The best order of 8 unequal ions on a ring

8 classical particles move on a circle of radius 1: 4 of kind A (charge q = 3) and 4 of kind B (charge q = 4). A pair at chord distance r adds qq′/r. Find the order in the ground state, and enclose its energy E₀.

Bounds, including the cost of other orders, are rounded outwards (lower ones down, upper ones up), and the closest rival's energy down and its slack up. Percentages come from the printed bounds.

Clusters first. Each pair is best off diametrically opposite, which gives AA 6 × 4.5, AB 16 × 6, BB 6 × 8. So E₀ ≥ 171. The sum of a triple's three such pair energies has the minimum (certified as below) AAA 15.588 (×4), AAB 19.019 (×24), ABB 23.051 (×24), BBB 27.713 (×4). Each pair lies in 6 triples, and dividing the total by 6 gives E₀ ≥ 197.14. The 70 clusters of 4, divided by 15, give 217.68. The 56 clusters of 5, divided by 20, give 234.68.

In a fixed cyclic order a pair's angle θ stays between 0 and 2π, and with r = 2 sin(θ/2) its energy has a second derivative of at least (1/8)qq′. Under shifts δ with Σqδ = 0, the pairs' Taylor terms ½ × (1/8)qq′(δ − δ′)² add up to (7/4)Σqδ², as Σq = 28. So trial angles with net torques G (per radian) bound their whole order by E ≥ E_trial − Σ (1/7)G²/q. Take ABABABAB at 0, 45, 90, 135, 180, 225, 270, 315 degrees. For each later particle, a row gives the distance, the pair energy and the torque on that particle, each calculated from the angles.
A₁ | 0.76537, 15.678756, 18.92593 | 1.41421, 6.363961, 3.18198 | 1.84776, 6.494353, 1.34502 | 2, 4.5, 0 | 1.84776, 6.494353, −1.34502 | 1.41421, 6.363961, −3.18198 | 0.76537, 15.678756, −18.92593
B₂ | 0.76537, 15.678756, 18.92593 | 1.41421, 11.313708, 5.65685 | 1.84776, 6.494353, 1.34502 | 2, 8, 0 | 1.84776, 6.494353, −1.34502 | 1.41421, 11.313708, −5.65685
A₃ | 0.76537, 15.678756, 18.92593 | 1.41421, 6.363961, 3.18198 | 1.84776, 6.494353, 1.34502 | 2, 4.5, 0 | 1.84776, 6.494353, −1.34502
B₄ | 0.76537, 15.678756, 18.92593 | 1.41421, 11.313708, 5.65685 | 1.84776, 6.494353, 1.34502 | 2, 8, 0
A₅ | 0.76537, 15.678756, 18.92593 | 1.41421, 6.363961, 3.18198 | 1.84776, 6.494353, 1.34502
B₆ | 0.76537, 15.678756, 18.92593 | 1.41421, 11.313708, 5.65685
A₇ | 0.76537, 15.678756, 18.92593
The torques on each particle cancel, so there is no slack.
The rows' pair energies sum to 61.57414 + 59.294878 + 39.531423 + 41.486817 + 28.53707 + 26.992464 + 15.678756. The minimum for ABABABAB is therefore in [273.09554, 273.09555].

trial for ABABABAB | lower | upper | gap/E₀
equal spacing | 273.09554 | 273.09555 | only rounding
Measured from the final upper bound, the cluster bounds leave 37%, 28%, 20% and 14%.

The closest rival, AABABABB, taken at 0, 40.6, 85.3, 130.3, 175.3, 220.3, 265.5, 315.1, has the torques 0.05808, −0.1033, 0.12141, −0.03811, −0.04951, 0.07783, −0.04439, −0.02201, so it can't go below its energy less its slack, 273.1311 − 0.0018 = 273.1293. Certifying all 8 orders (up to rotation and reflection) at their equilibria, in interval arithmetic, took 0.02 s.
rank | order | spacings, each to the nearest degree | E, at least
1 | ABABABAB | 45, 45, 45, 45, 45, 45, 45, 45 | 273.09554
2 | AABABABB | 41, 45, 45, 45, 45, 45, 50, 45 | 273.1310
3 | AABABBAB | 41, 45, 45, 45, 50, 45, 45, 45 | 273.1328
4 | AABBAABB | 41, 45, 50, 45, 41, 45, 50, 45 | 273.1629
5 | AABAABBB | 41, 45, 45, 41, 45, 50, 50, 45 | 273.1720
6 | AAABBABB | 40, 40, 45, 50, 45, 45, 50, 45 | 273.1741
7 | AAABABBB | 40, 40, 45, 45, 45, 50, 50, 45 | 273.1814
8 | AAAABBBB | 40, 40, 40, 45, 50, 50, 50, 45 | 273.233
The first equilibrium's energy is at most 273.09555. So 273.09554 ≤ E₀ ≤ 273.09555, and the ground state is ABABABAB. Any inequivalent order costs at least 0.035 more, about 0.013% of E₀.